Delsarte–Yudin bounds for 74 pure states on ℂP² with the exponential repulsion exp(−3r)

N = 74 pure states of a system with 3 levels act as classical particles. Unit vectors x and y have the distance r = √(1 − |⟨x,y⟩|²). The energy E sums exp(−3r) over all 2701 pairs, and E₀ is its minimum.

Bounds are rounded outwards (lower ones down, upper ones up). Gaps come from the printed bounds, and shares of the gap are rounded so that they add up.

Write exp(−3r) as f(t), with t = |⟨x,y⟩|². The zonal polynomials of ℂP² are P₁ = (3t − 1)/2, P₂ = (10t² − 8t + 1)/3, P₃ = (35t³ − 45t² + 15t − 1)/4, P₄ = (126t⁴ − 224t³ + 126t² − 24t + 1)/5, P₅ = (462t⁵ − 1050t⁴ + 840t³ − 280t² + 35t − 1)/6, … By the addition theorem, each structure factor S_k = 1 + (1/37) Σ_pairs P_k(t) is a sum of squares. For h = Σ c_k P_k,
E = 2738 c₀ − 37 h(1) + Σ_pairs (f − h) + 37 Σ_(k≥1) c_k S_k,
so E₀ ≥ 2738 c₀ − 37 h(1) if h ≤ f and c₁, c₂, … ≥ 0.

Where should h touch f? The uniform moments are ⟨t^j⟩ = 1/3, 1/6, 1/10, 1/15, 1/21, 1/28, … If S₁ to S_m vanished, a particle's 73 partners would have Σ t^j = 74⟨t^j⟩ − 1 = 71/3, 34/3, 32/5, 59/15, 53/21, 23/14, … up to j = m. Rule m, the Gauss or Radau quadrature for these sums, puts w partners at each root t of a polynomial. As f's derivatives are nonnegative, its Hermite interpolant there is an h ≤ f. Each has c_k ≥ 0, and proves E₀ ≥ 37 Σ w f. The last column is the rule's own 1 + Σ w P_(m+1)(t), which no real configuration can make negative. All entries are calculated from the unrounded t and w.
m | polynomial | t (w) | f(t) | lower bound | S_(m+1)
1 | 219t − 71 | 0.324 (73) | 0.08491 | 229.3 | −12
2 | t(71t − 34) | 0 (23.58), 0.479 (49.42) | 0.04979, 0.1147 | 253.1 | −8.5
3 | 325t² − 242t + 28 | 0.143 (44.17), 0.601 (28.83) | 0.06224, 0.1504 | 262.20 | −3.6
4 | t(140t² − 125t + 22) | 0 (10.65), 0.241 (41.32), 0.652 (21.03) | 0.04979, 0.07328, 0.1703 | 264.124 | −1.4
5 | 665t³ − 675t² + 165t − 7 | 0.054 (19.81), 0.295 (34.58), 0.666 (18.61) | 0.05401, 0.08056, 0.1768 | 264.407 | 2.5
At m = 6, the rule has a root outside (0, 1). Rule 5 has S₇ = 3.2, S₈ = −1.9, S₉ = 1.2, S₁₀ = 1.6, S₁₁ = 0.83.

For an explicit h of degree 4, round the nodes to 0, 0.25, 0.25, 0.65, 0.65 (doubled where h is tangent). Calculated unrounded and shown to 6 decimals, f's divided differences are
order 0: 0.049787, 0.074417, 0.074417, 0.169513, 0.169513
order 1: 0.098518, 0.128893, 0.237742, 0.429795
order 2: 0.121501, 0.272121, 0.480132
order 3: 0.231723, 0.520028
order 4: 0.443546
h = 0.049787 + 0.098518t + 0.121501t(t − 0.25) + 0.231723t(t − 0.25)² + 0.443546t(t − 0.25)²(t − 0.65)
= 0.049787 + 0.064607t + 0.177513t² − 0.278355t³ + 0.443546t⁴
= 0.102642 + 0.161579 P₁ + 0.116971 P₂ + 0.058305 P₃ + 0.017601 P₄.
Here f − h = t(t − 0.25)²(t − 0.65)² f⁽⁵⁾(ξ)/120 ≥ 0, h(1) = 0.457098 and E₀ ≥ 264.12.

Rule 5 violates S₈ ≥ 0. Linear programs go further, with h ≤ f proved in interval arithmetic.
degree | k > 5 held at S_k ≈ 0 | nearest shells t (w) with w ≥ 0.01, uncertified | lower bound | next S_k ≤ −0.002 (k ≤ 20) | seconds
8 | 8 | 0.099 (18.7), 0.312 (30.82), 0.668 (18.22) | 264.427 | S₉ = −0.80 | 0.06
9 | 8, 9 | 0.157 (17.66), 0.33 (26.04), 0.67 (17.97) | 264.436 | – | 0.08

The best of 1000 numerical descents has, numerically, 6 kinds of site (32 + 16 + 8 + 8 + 8 + 2), with t from 0 to 0.719. Its verified energy gives 264.436 ≤ E₀ ≤ 264.544. Random positions average 282.32, so the correlation energy (the amount that the upper bound saves) is 17.78. Relative to the correlation energy, the gap is 198% at degree 1, 64% at 2, 13% at 3, 2.4% at 4, 0.77% at 5, 0.66% at 8 and 0.61% at 9.

Of the remaining gap of 0.108, Σ (f − h) supplies 40.5% (all shares are uncertified, and from unrounded values). Here the trial's pairs are assigned to the relaxed optimum's nearest shell in t:
r | partners, relaxed | partners, trial | share of gap
0.575 | 18.0 | 18.59 | 32.2%
0.819 | 26.0 | 24.97 | 7.5%
0.918 | 17.7 | 18.38 | 0.4%
0.988 | 11.3 | 11.05 | 0.4%
The S_k supply 59.5%. Forbidding P_k at degree 9 adds the last column to the relative gap. A 0 means zero within the solvers' tolerance.
k | c_k | relaxed S_k | trial S_k | share of gap | loss
1 | 0.165 | 0 | 2.2×10⁻⁶ | under 0.1% | 598%
2 | 0.125 | 0 | 0.00011 | 0.5% | 166%
3 | 0.0690 | 0 | 0.00024 | 0.6% | 55%
4 | 0.0284 | 0 | 0.012 | 11.4% | 10%
5 | 0.00686 | 0 | 0.10 | 24.9% | 1.3%
6 | 0 | 2.9 | 3.1 | 0% | 0
7 | 0 | 1.9 | 0.89 | 0% | 0
8 | 0.000695 | 0 | 0.65 | 15.7% | 0.16%
9 | 0.000390 | 0 | 0.48 | 6.4% | 0.051%

No slack term can exceed the gap, so a ground state has every r ≥ 0.2 (by interval bounds on the last f − h; the trial's least is 0.530) and S₁ ≤ 0.108/(37c₁) ≤ 0.018.